Envelope bounds from Coulomb and oscillator tangents

A particle in two dimensions has H = −∇² + V with V = 8 ln r (ħ²/2m = 1). E(n, ℓ) is the level with n radial nodes and angular momentum ℓ. Enclose E(0, 0), E(0, 4) and E(1, 2).

Bounds are rounded outwards (lower ones down, upper ones up). Percentage gaps come from the rounded numbers as printed.

Here V′ = 8/r, and
  (r²V′)′ = 8 ≥ 0
  (V′/r)′ = −16/r³ ≤ 0
So V is convex in −1/r and concave in r². It lies above each tangent A − Z/r, with levels A − Z²/(2n + 2ℓ + 1)², and below each tangent B + ω²r², with levels B + ω(4n + 2ℓ + 2).

E(0, 0). The best Coulomb contact solves r³V′ = 1/2, near r = 0.250. At r = 1/4, Z = r²V′ = 2 and A = V + rV′ = 8 − 8 ln 4, so E ≥ 8 − 8 ln 4 − 2² = 4 − 8 ln 4 > −7.10. For the oscillator r³V′ = 2 near 0.500. At r = 1/2, ω² = V′/(2r) = 16 and B = V − rV′/2 = −4 − 8 ln 2, so E ≤ −4 − 8 ln 2 + 2√16 = 4 − 8 ln 2 < −1.54.

E(0, 4). The best Coulomb contact solves r³V′ = 81/2, near r = 2.25. At r = 9/4, Z = r²V′ = 18 and A = V + rV′ = 8 + 8 ln(9/4), so E ≥ 8 + 8 ln(9/4) − 2² = 4 + 8 ln(9/4) > 10.48. For the oscillator r³V′ = 50 near 2.50. At r = 5/2, ω² = V′/(2r) = 16/25 and B = V − rV′/2 = 8 ln(5/2) − 4, so E ≤ 8 ln(5/2) − 4 + 10√(16/25) = 4 + 8 ln(5/2) < 11.34.

E(1, 2). The best Coulomb contact solves r³V′ = 49/2, near r = 1.75. At r = 7/4, Z = r²V′ = 14 and A = V + rV′ = 8 + 8 ln(7/4), so E ≥ 8 + 8 ln(7/4) − 2² = 4 + 8 ln(7/4) > 8.47. For the oscillator r³V′ = 50 near 2.50. At r = 5/2, ω² = V′/(2r) = 16/25 and B = V − rV′/2 = 8 ln(5/2) − 4, so E ≤ 8 ln(5/2) − 4 + 10√(16/25) = 4 + 8 ln(5/2) < 11.34.

The bounds, and their gap as a share of the state's kinetic energy, are
level | lower | upper | numerical (uncertified) | kinetic energy (uncertified) | gap
E(0, 0) | −7.10 | −1.54 | −4.106 | 4.00 | 139%
E(0, 4) | 10.48 | 11.34 | 10.852 | 4.00 | 22%
E(1, 2) | 8.47 | 11.34 | 9.889 | 4.00 | 72%